Testing the correlations of five spins 1

Let Cᵢⱼ = ⟨Sᵢ·Sⱼ⟩, with ħ = 1. Does any state have these values?
  (a) C₁₂ = −0.4, C₁₃ = 0, C₁₄ = −0.2, C₁₅ = −1.9, C₂₃ = −0.4, C₂₄ = −1.2, C₂₅ = 0, C₃₄ = 0.2, C₃₅ = −0.5, C₄₅ = −0.4
  (b) C₁₂ = −0.1, C₁₃ = −2, C₁₄ = −1, C₁₅ = 0.2, C₂₃ = 0.3, C₂₄ = −0.5, C₂₅ = −1, C₃₄ = 0.1, C₃₅ = −0.2, C₄₅ = −1.2
  (c) C₁₂ = 0.1, C₁₃ = −0.3, C₁₄ = −1.5, C₁₅ = 0.3, C₂₃ = −1.5, C₂₄ = −0.3, C₂₅ = 0.3, C₃₄ = 0.3, C₃₅ = −0.3, C₄₅ = −0.5

(a) Each lies in a pair's range, [−2, 1]. The total spin S of a group fixes Σ Sᵢ·Sⱼ over its pairs at [S(S+1) − Σ s(s+1)]/2, and two groups with largest spins a ≥ b have a scalar product of at least −b(a + 1). So sums of C have floors, which the tables test on each group of sites.

For three sites, the sum over all pairs is at least (0 − 3·2)/2, at S = 0. The sum from each site in turn to the rest, such as C₁₂ + C₁₃, is at least (−1)·3.
sites | all pairs ≥ −3 | each site with the rest ≥ −3
1 2 3 | −0.8 | −0.4, −0.8, −0.4
1 2 4 | −1.8 | −0.6, −1.6, −1.4
1 2 5 | −2.3 | −2.3, −0.4, −1.9
1 3 4 | 0 | −0.2, 0.2, 0
1 3 5 | −2.4 | −1.9, −0.5, −2.4
1 4 5 | −2.5 | −2.1, −0.6, −2.3
2 3 4 | −1.4 | −1.6, −0.2, −1
2 3 5 | −0.9 | −0.4, −0.9, −0.5
2 4 5 | −1.6 | −1.2, −1.6, −0.4
3 4 5 | −0.7 | −0.3, −0.2, −0.9

For four sites, the sum over all pairs is at least (0 − 4·2)/2, at S = 0. The sum from each site in turn to the rest, such as C₁₂ + C₁₃ + C₁₄, is at least (−1)·4. The three ways of splitting them into two pairs give sums such as C₁₃ + C₁₄ + C₂₃ + C₂₄, of at least (−2)·3.
sites | all pairs ≥ −4 | each site with the rest ≥ −4 | two against two ≥ −6
1 2 3 4 | −2 | −0.6, −2, −0.2, −1.2 | −1.8, −0.8, −1.4
1 2 3 5 | −3.2 | −2.3, −0.8, −0.9, −2.4 | −2.3, −3.2, −0.9
1 2 4 5 | −4.1 | −2.5, −1.6, −1.8, −2.3 | −3.3, −3.9, −1
1 3 4 5 | −2.8 | −2.1, −0.3, −0.4, −2.8 | −2.4, −2.1, −1.1
2 3 4 5 | −2.3 | −1.6, −0.7, −1.4, −0.9 | −1.5, −0.6, −2.5

So no state has them: C₁₂ + C₁₄ + C₁₅ + C₂₄ + C₂₅ + C₄₅ = −0.4 − 0.2 − 1.9 − 1.2 − 0.4 = −4.1 is 2.5% beyond its floor.

(b) Each lies in a pair's range, [−2, 1].

sites | all pairs ≥ −3 | each site with the rest ≥ −3
1 2 3 | −1.8 | −2.1, 0.2, −1.7
1 2 4 | −1.6 | −1.1, −0.6, −1.5
1 2 5 | −0.9 | 0.1, −1.1, −0.8
1 3 4 | −2.9 | −3, −1.9, −0.9
1 3 5 | −2 | −1.8, −2.2, 0
1 4 5 | −2 | −0.8, −2.2, −1
2 3 4 | −0.1 | −0.2, 0.4, −0.4
2 3 5 | −0.9 | −0.7, 0.1, −1.2
2 4 5 | −2.7 | −1.5, −1.7, −2.2
3 4 5 | −1.3 | −0.1, −1.1, −1.4

sites | all pairs ≥ −4 | each site with the rest ≥ −4 | two against two ≥ −6
1 2 3 4 | −3.2 | −3.1, −0.3, −1.6, −1.4 | −3.2, −0.7, −2.5
1 2 3 5 | −2.8 | −1.9, −0.8, −1.9, −1 | −2.5, 0.2, −3.3
1 2 4 5 | −3.6 | −0.9, −1.6, −2.7, −2 | −2.3, −1.6, −3.3
1 3 4 5 | −4.1 | −2.8, −2.1, −2.1, −1.2 | −0.9, −2.9, −4.4
2 3 4 5 | −2.5 | −1.2, 0.2, −1.6, −2.4 | −1.6, −1.8, −1.6

So no state has them: C₁₃ + C₁₄ + C₁₅ + C₃₄ + C₃₅ + C₄₅ = −2 − 1 + 0.2 + 0.1 − 0.2 − 1.2 = −4.1 is 2.5% beyond its floor.

(c) Each lies in a pair's range, [−2, 1].

sites | all pairs ≥ −3 | each site with the rest ≥ −3
1 2 3 | −1.7 | −0.2, −1.4, −1.8
1 2 4 | −1.7 | −1.4, −0.2, −1.8
1 2 5 | 0.7 | 0.4, 0.4, 0.6
1 3 4 | −1.5 | −1.8, 0, −1.2
1 3 5 | −0.3 | 0, −0.6, 0
1 4 5 | −1.7 | −1.2, −2, −0.2
2 3 4 | −1.5 | −1.8, −1.2, 0
2 3 5 | −1.5 | −1.2, −1.8, 0
2 4 5 | −0.5 | 0, −0.8, −0.2
3 4 5 | −0.5 | 0, −0.2, −0.8

sites | all pairs ≥ −4 | each site with the rest ≥ −4 | two against two ≥ −6
1 2 3 4 | −3.2 | −1.7, −1.7, −1.5, −1.5 | −3.6, −2.6, −0.2
1 2 3 5 | −1.4 | 0.1, −1.1, −2.1, 0.3 | −1.2, −1.4, −0.2
1 2 4 5 | −1.6 | −1.1, 0.1, −2.3, 0.1 | −1.2, −0.4, −1.6
1 3 4 5 | −2 | −1.5, −0.3, −1.7, −0.5 | −1.2, −0.2, −2.6
2 3 4 5 | −2 | −1.5, −1.5, −0.5, −0.5 | 0, −1.4, −2.6

For five sites, the sum over all pairs is at least (0 − 5·2)/2, at S = 0. The sum from each site in turn to the rest, such as C₁₂ + C₁₃ + C₁₄ + C₁₅, is at least (−1)·5.
sites | all pairs ≥ −5 | each site with the rest ≥ −5
1 2 3 4 5 | −3.4 | −1.4, −1.4, −1.8, −2, −0.2

All pass, which alone proves nothing. They belong to the mixture of 60% (1,4)(2,3)↑₅, 30% ↑₁↑₂↓₃↓₄↑₅ and 10% (1,2)(4,5)↑₃, where (i,j) is a singlet and an arrow a fully polarized spin.